Two electrons in an oblate quantum dot

Two electrons in a trap with frequencies 1, 1 and 1.8 have the relative Hamiltonian H = p² + ¼[x² + y² + 3.24z²] + λ/r on ℝ³, in oscillator units, with λ = 20. E₁ ≤ E₂ ≤ … are its singlet levels that are odd in z, with angular momentum 3 about that axis.

Bounds, including ρ, are rounded outwards (lower ones down, upper ones up). Gaps come from the printed numbers.

At λ = 0, the levels 1.8(i + ½) + (j + 1), with i odd and j = 3, 5, …, begin with 6.7 at (1, 3), 8.7 at (1, 5), 10.3 at (3, 3), 10.7 at (1, 7), 12.3 at (3, 5), 12.7 at (1, 9), 13.9 at (5, 3), 14.3 at (3, 7), 14.7 at (1, 11) and 15.9 at (5, 5). The tangent 20/r ≥ 30/3.94 − 10r²/3.94³ takes 0.6540 off each squared trap frequency, leaving modes 1.6081 and 0.5882. So E₁ ≥ 12.379 from 7.6142 + 1.5 × 1.6081 + 4 × 0.5882 and E₂ ≥ 13.555 from 7.6142 + 1.5 × 1.6081 + 6 × 0.5882.

Trial functions are rᵏ Y(l, m = 3) exp(−0.325r²), with θ the angle from the z axis and |l| ≤ k ≤ D. H sends rᵏ to [l(l + 1) − k(k + 1)]rᵏ⁻² + λrᵏ⁻¹ + (1.3k + 1.95)rᵏ + (−0.1725 + 0.56 cos²θ)rᵏ⁺², and between l = 4, 6 and 8, cos²θ has diagonal 3/11, 13/33, 25/57 and couplings √(48/1573) and √(88/1989).

Levels rise with λ, and if Eₙ₊₁ ≥ ρ, a state with mean η < ρ and variance σ² proves Eₙ ≥ η − σ²/(ρ − η). So start from E₁₀ ≥ 15.9, and raise λ while the Ritz value of E₉ (D = 28) stays under that.
λ | Ritz values just below η | η − σ²/(ρ − η) | from here on
4 | 13.43, 13.82, 15.04, 15.37 | 15.7755 − (4.5×10⁻⁷)/(15.9 − 15.7755) | E₉ ≥ 15.775
5 | 12.17, 13.71, 14.10, 15.31 | 15.6305 − (3.0×10⁻⁸)/(15.775 − 15.6305) | E₈ ≥ 15.63
6 | 12.11, 12.46, 13.98, 14.38 | 15.5892 − (7.3×10⁻¹⁰)/(15.63 − 15.5892) | E₇ ≥ 15.589
10 | 11.72, 13.25, 13.58, 15.05 | 15.4568 − (5.2×10⁻⁸)/(15.589 − 15.4568) | E₆ ≥ 15.456
11 | 10.20, 12.01, 13.53, 13.85 | 15.3157 − (1.0×10⁻⁹)/(15.456 − 15.3157) | E₅ ≥ 15.315
16 | 11.63, 13.39, 14.87 | 15.1954 − (4.6×10⁻⁹)/(15.315 − 15.1954) | E₄ ≥ 15.195
17 | 11.90, 13.65 | 15.1340 − (1.5×10⁻¹⁰)/(15.195 − 15.1340) | E₃ ≥ 15.133

At λ = 20, take ρ = 15.133. On the lowest two Ritz vectors, each negative eigenvalue μ of H − ρ against (H − ρ)² gives one of Lehmann's lower bounds ρ + 1/μ, from E₂ down. E₁'s gap is relative to its Coulomb shift 6.01.
D | functions | E₂ | E₁ | σ² for E₁ | gap | time
6 | 4 | [12.71, 16.21] | ≤ 13.061 | 1.2 | – | 7 ms
8 | 9 | [12.79, 14.94] | [6.40, 12.78] | 0.32 | 106% | 8 ms
12 | 25 | [14.25, 14.46] | [12.7083, 12.7120] | 0.0076 | 0.062% | 20 ms
16 | 49 | [14.4382, 14.4418] | [12.711131, 12.711154] | 5.4×10⁻⁵ | 0.00038% | 30 ms
24 | 121 | [14.441566788, 14.441566880] | [12.711150179, 12.711150180] | 5.3×10⁻¹⁰ | 1.7×10⁻⁸% | 70 ms
For E₁ alone, ρ = 13.555 would have served too. E₁'s trial state has weights 0.7466, 0.2160, 0.0335, 0.0036, 0.0003 in l = 4, 6, 8, 10, 12, and under 0.0001 in each other l.